Bounds on the spin states of a dimer of σ-bonded four-orbital ions with seven electrons

The cluster has eight orbitals and seven electrons, with model parameters in eV:
- ions A and B: orbitals σ, a, b and c at ε = 0, with a, b and c raised by 0.5; U = 3, J = 0.7
Each atom has Σ εᵢnᵢ + U Σ nᵢ↑nᵢ↓, plus Kanamori's (U − 5J/2)nᵢnⱼ − 2J Sᵢ·Sⱼ + J(c†ᵢ↑c†ᵢ↓cⱼ↓cⱼ↑ + h.c.) for each pair of its orbitals. The hopping −t Σσ (c†ᵢσ cⱼσ + h.c.) has t = 1.4 for A(σ)–B(σ).

E(S) is this finite model's lowest energy with total spin S, measured from 10.6 eV, the rounded minimum without hopping. Which spin is lowest, and how much of the Hilbert space does a proof need?

Bounds are rounded outwards (lower ones down, upper ones up, after a tiny safety margin that can shift even round values). Differences and percentages come from the printed numbers, and those marked ≤ are rounded up.

Write n(s) for an atom with n electrons and spin s. The atomic multiplets used below are
- A and B: 2(1) at 1.9; 2(0) at 3.3; 3(3/2) at 3.7 and 4.2; 3(1/2) at 5.8 and 6.3; 4(2) at 6.9; 4(1) at 9.540, 9.7 and 11.260; 4(0) at 10.940, 11.1 and 12.660; 5(3/2) at 14.7; 5(1/2) at 16.8

Sort the states of spin S into classes by the multiplet on each atom, merging classes that differ by a symmetry of the bond pattern. If a state's parts have lengths xₖ, then ⟨H⟩ ≥ Σ fₖxₖ² − 2Σ τₖₗxₖxₗ, where fₖ is class k's atomic energy and τₖₗ, for l < k, is the norm of the hopping between two classes. So this comparison matrix's lowest eigenvalue bounds E(S) from below. H also conserves the parity of the electron count in each of {A(σ), B(σ)}, A(a), A(b), A(c), B(a), B(b) and B(c), so each parity sector can have its own matrix, and E(S) is at least the least of their bounds. Numerically a lowest state lies in (even, odd, odd, even, odd, odd, odd) for S = 1/2 and (odd, odd, odd, odd, odd, odd, odd) for S = 7/2. There the matrix has 13 classes for S = 1/2 and one class for S = 7/2. Hopping within a class lowers f by the amount shown.

class | A B | f | τ to earlier rows, S = 1/2 | τ to earlier rows, S = 7/2 | x² at the bound, S = 1/2 | true weight
1 | 4(2) 3(3/2) | 0 | – | no such state | 0.791 | 0.807
2 | 4(2) 3(3/2) | 0.5 | no such state | 1.40 within | – | –
3 | 4(1) 3(3/2) | 2.8 | – | no such state | 0.007 | 0.004
4 | 4(1) 3(3/2) | 3.14 | 1.39 to 1, 0.359 to 3 | no such state | 0.114 | 0.112
5 | 4(1) 3(3/2) | 4.86 | 0.716 to 1, 0.185 to 3 | no such state | 0.015 | 0.015
6 | 4(1) 3(1/2) | 4.9 | 1.02 to 4, 0.523 to 5 | no such state | 0.018 | 0.012
7 | 4(1) 3(1/2) | 5.24 | 1.44 to 3, 0.508 to 6 | no such state | 0.001 | <10⁻⁵
8 | 5(3/2) 2(1) | 6 | 1.57 to 1, 0.404 to 3, 1.14 to 6 | no such state | 0.051 | 0.050
9 | 4(0) 3(1/2) | 6.3 | 0.880 to 7 | no such state | 0.0002 | <10⁻⁵
10 | 4(0) 3(1/2) | 6.64 | 1.52 to 6, 0.880 to 9 | no such state | 0.0008 | <10⁻⁵
11 | 4(1) 3(1/2) | 6.96 | 0.740 to 3, 0.262 to 6, 0.453 to 9 | no such state | 0.0002 | <10⁻⁵
12 | 5(1/2) 2(1) | 8.1 | 1.62 to 3, 0.572 to 6, 0.990 to 9 | no such state | 0.0007 | <10⁻⁵
13 | 4(0) 3(1/2) | 8.36 | 0.785 to 6, 0.453 to 9 | no such state | 0.0001 | <10⁻⁵
14 | 5(1/2) 2(0) | 9.5 | 1.71 to 6, 0.990 to 9 | no such state | 0.0005 | <10⁻⁵

With their entries unrounded, the matrices' lowest eigenvalues are at least −1.0232 and −0.9001. Next, keep all states below a cut in f. Alone they give an upper bound. Keeping their coupling to the rest, whose own block is replaced by floors from its comparison matrix, gives a lower bound. For S = 1/2 the cuts keep 8, 62, 452 and 1858 of 2352 states. The last row is a verified diagonalization, and the others took 59 s in all.

method | E(1/2) | E(3/2) | E(5/2) | E(7/2)
classes by charge alone | ≥ −1.255 | ≥ −1.181 | ≥ −1.296 | ≥ −0.901
classes by multiplet | ≥ −1.024 | ≥ −0.975 | ≥ −0.884 | ≥ −0.901
classes by multiplet and parity | ≥ −1.024 | ≥ −0.975 | ≥ −0.884 | ≥ −0.901
cut at 1 eV | [−1.024, 0.001] | [−0.975, −0.199] | [−0.884, −0.549] | [−0.901, −0.899]
cut at 3 eV | [−1.024, 0.001] | [−0.975, −0.199] | [−0.829, −0.549] | [−0.901, −0.899]
cut at 6 eV | [−1.003, −0.649] | [−0.902, −0.568] | [−0.720, −0.719] | [−0.901, −0.899]
cut at 10 eV | [−1.003, −1.002] | [−0.902, −0.901] | [−0.720, −0.719] | [−0.901, −0.899]
all states | [−1.0029, −1.0028] | [−0.9020, −0.9019] | [−0.7192, −0.7191] | [−0.9001, −0.8999]

For S = 1/2 the multiplet bound in the sector shown misses the last row's upper end by 0.0204 eV, or 2.0% of |E(1/2)|, which measures the gain from hopping. Making the true state's couplings between classes all negative changes nothing, so the slack comes from its parts not attaining the norms and floors. The ground state is a doublet, and the quartet is 100.8 to 101.0 meV higher. Given its upper bound, the rows down to classes by multiplet already exclude the other spins shown.

With every hopping scaled, the bound by multiplet and parity and a numerical eigenvector give these brackets.

factor | E(1/2) | E(3/2) | E(5/2) | E(7/2) | width/|E(1/2)|
0.25 | [−0.07010, −0.07008] | [−0.05678, −0.05674] | [−0.03380, −0.03379] | [−0.00001, 0.00001] | ≤0.03%
0.5 | [−0.27405, −0.27351] | [−0.2302, −0.2284] | [−0.14470, −0.14469] | [−0.20001, −0.19999] | 0.20%
1.5 | [−2.137, −2.013] | [−2.283, −1.899] | [−1.830, −1.670] | [−1.60001, −1.59999] | 6.2%
2 | [−3.533, −3.175] | [−3.938, −3.069] | [−2.890, −2.868] | [−2.30001, −2.29999] | 11%